Exactly solvable pieces for the spin-1 Heisenberg model on the pendant-spin martini lattice, J = (1, 1/2, 3/4, 3/4)

Spins 1 sit on the infinite martini lattice with one extra site hanging from every site. Its 2D cell has eight sites (A1 to A3, B, C1 to C3, D), and B(0,−1) is B shifted by (0,−1) cells. Each cell's ten bonds form four symmetry classes:
class 1, J₁ = 1: A1–A2, A1–A3, A2–A3 (making triangles)
class 2, J₂ = 1/2: A1–B(0,−1), A2–B(−1,0), A3–B (making three-arm stars)
class 3, J₃ = 3/4: A1–C1, A2–C2, A3–C3 (to the pendant sites, making dimers)
class 4, J₄ = 3/4: B–D (to the pendant sites, making dimers)
H = Σ J Sᵢ·Sⱼ counts each bond once, with ħ = 1. Bound the ground-state energy per site, e.

Decimal bounds are rounded outwards (lower ones down, upper ones up). Gaps and percentages come from the printed numbers.

Let cₖ be the mean of ⟨S·S⟩ over class k. The classes have 3/8, 3/8, 3/8 and 1/8 bonds per site, so e = (3/8)c₁ + (3/16)c₂ + (9/32)c₃ + (3/32)c₄. An operator inequality on a small piece, averaged over its symmetry copies, constrains c₁, c₂, c₃ and c₄ in any state. Minimizing e under such constraints gives a lower bound. A piece's sites are numbered as listed, and a sum of spins shares its letter with its quantum number.

Single bonds allow −2 ≤ c₁, c₂, c₃, c₄ ≤ 1, so e ≥ −15/8, with the optimum c = (−2, −2, −2, −2).

Stars.
(a) On the two-arm star {A1, C1, B(0,−1)}, K = S₂+S₃ and T = S₁+K give S₁·K = (1/2)T(T+1) − (1/2)K(K+1) − 1, with minimum −3 at (K, T) = (2, 1) (next −2 at (1, 0), then −1 at (1, 1) and (2, 2)). Its bonds 1–3 (class 2) and 1–2 (class 3) give c₂ + c₃ ≥ −3, which the last optimum's −4 violates.
(b) The two-arm star {B, A3, D} has the levels of (a). Its bonds 1–2 (class 2) and 1–3 (class 4) give c₂ + c₄ ≥ −3, which the last optimum's −4 violates.
(c) On the three-arm star {A1, A2, A3, C1}, K = S₂+S₃+S₄ and T = S₁+K give S₁·K = (1/2)T(T+1) − (1/2)K(K+1) − 1, with minimum −4 at (K, T) = (3, 2) (next −3 at (2, 1), then −2 at (1, 0)). Its bonds 1–2, 1–3 (class 1) and 1–4 (class 3) give 2c₁ + c₃ ≥ −4, which the last optimum's −6 violates.
By (a), (b) and (c), e = (3/32)(c₂ + c₃) + (3/32)(c₂ + c₄) + (3/16)(2c₁ + c₃) ≥ −9/32 − 9/32 − 3/4 = −21/16, now at c = (−1, −1, −2, −2).

Simplices.
(d) On the triangle {A1, A2, A3}, T = S₁+S₂+S₃ gives S₁·S₂ + S₁·S₃ + S₂·S₃ = (1/2)T(T+1) − 3, with minimum −3 at T = 0 (next −2 at 1, then 0 at 2). Its three bonds of class 1 give 3c₁ ≥ −3, which the last optimum's −3 just meets.
They gain nothing, as c = (−1, −1, −2, −2) still satisfies the one inequality kept for these pieces.

Pieces with weighted inner bonds.
(e) On the tailed triangle {A1, C1, A2, A3}, K = S₃+S₄, L = S₂+K and T = S₁+L give 2S₁·L + S₃·S₄ = T(T+1) − L(L+1) + (1/2)K(K+1) − 4, with minimum −7 at (K, L, T) = (1, 2, 1) and (2, 3, 2) (next −6 at (0, 1, 0)). Its bonds 1–3, 1–4, 3–4 (class 1) and 1–2 (class 3), counted with their weights, give 5c₁ + 2c₃ ≥ −7, which the last optimum's −9 violates.
By c₃ ≥ −2, (a), (b) and (e), e = (3/80)c₃ + (3/32)(c₂ + c₃) + (3/32)(c₂ + c₄) + (3/40)(5c₁ + 2c₃) ≥ −3/40 − 9/32 − 9/32 − 21/40 = −93/80, now at c = (−3/5, −1, −2, −2).

Trial states give upper bounds.
Point the spins in a plane, with A1 at 0°, A2 at 120°, A3 at 240°, B at 60°, C1 at 180°, C2 at 300°, C3 at 60°, D at 240°, and turn them by 120° and 240° per cell along the two axes. Then c₁ = cos 120°, c₂ = cos 180°, c₃ = cos 180° and c₄ = cos 180°, so e ≤ −3/4 = −0.75.
Put A2, B, C1 and C3 down and A1, A3, C2 and D up, reversing with each step along the first axis. Then 2 of 3, 3 of 3, 3 of 3 and 1 of 1 bonds are antiparallel, so c = (−1/3, −1, −1, −1) and e ≤ −11/16 = −0.6875.
On each antiparallel bond, with i up and j down, now apply exp(−2iθ SˣᵢSʸⱼ), and write s = sin θ, u = cos θ. These gates commute, and a partner of spin S shortens a site's mean spin by u^(2S). Summing 2S over a site's partners gives m = 6 (A1, A3), 8 (A2, B) and 2 (C1, C2, C3, D). With g = uᵐ⁻¹, a gated bond's ⟨S·S⟩ is multiplied by gᵢgⱼ + s(gᵢ + gⱼ), and any other's by u^(2S) for each partner that its ends don't share:
  c₁ = (1/3)u⁸ − (2/3)u¹² − (2/3)su⁵ − (2/3)su⁷
  c₂ = −(2/3)u¹² − (1/3)u¹⁴ − (2/3)su⁵ − (4/3)su⁷
  c₃ = −(2/3)u⁶ − (1/3)u⁸ − su − (2/3)su⁵ − (1/3)su⁷
  c₄ = −u⁸ − su − su⁷
At s = 0.2, c ≈ (−0.4747, −1.1239, −1.2471, −1.2187) and e ≤ −0.8537.
Or isolate the bonds {A1, C1}, {A2, C2}, {A3, C3} and {B, D}, repeated in every cell. Rotation-averaged ground states make all other bonds vanish. So e ≤ (−4 × 3/2)/8 = −3/4 = −0.75.

Each row keeps the pieces above it, except in the last column. Gaps run from the exact fractions above to the −0.8537 of the gated state, relative to its magnitude.
pieces added | inequalities kept for these pieces (the strongest for each left side) | e ≥ | gap | e ≥ from these and single bonds
single bonds | 8 | −1.8750 | 120% | −1.8750
stars | 12 | −1.3125 | 54% | −1.3125
simplices | 1 | −1.3125 | 54% | −1.5000
pieces with weighted inner bonds | 14 | −1.1625 | 36% | −1.2000
The last column also rests on:
  5c₁ + 2c₂ + 2c₃ ≥ −9, from weights 2 (1–2, 1–3, 1–4, 1–5) and 1 (4–5) on the 5-site piece {A1, C1, B(0,−1), A2, A3}
  for simplices, e = (3/16)c₂ + (9/32)c₃ + (3/32)c₄ + (1/8)(3c₁) ≥ −3/8 − 9/16 − 3/16 − 3/8 = −3/2
  for pieces with weighted inner bonds, e = (3/80)c₂ + (21/160)c₃ + (3/32)c₄ + (3/40)(5c₁ + 2c₂ + 2c₃) ≥ −3/40 − 21/80 − 3/16 − 27/40 = −6/5
Of the inequalities kept in all rows together, 21 aren't printed above, as no bound in the table needs them.

So −1.1625 ≤ e ≤ −0.8537. The gated state leaves slack 0.7529 in c₃ ≥ −2, 0.6290 in (a), 0.6574 in (b) and 2.1323 in (e). Multiplied by 3/80, 3/32, 3/32 and 3/40, that is 9%, 19%, 20% and 52% of the gap of 0.3088. With e ≤ −0.8537, single bonds and the lettered inequalities force −1.000 ≤ c₁ ≤ 0.224; c₂ ≤ 0.647; c₃ ≤ −0.035.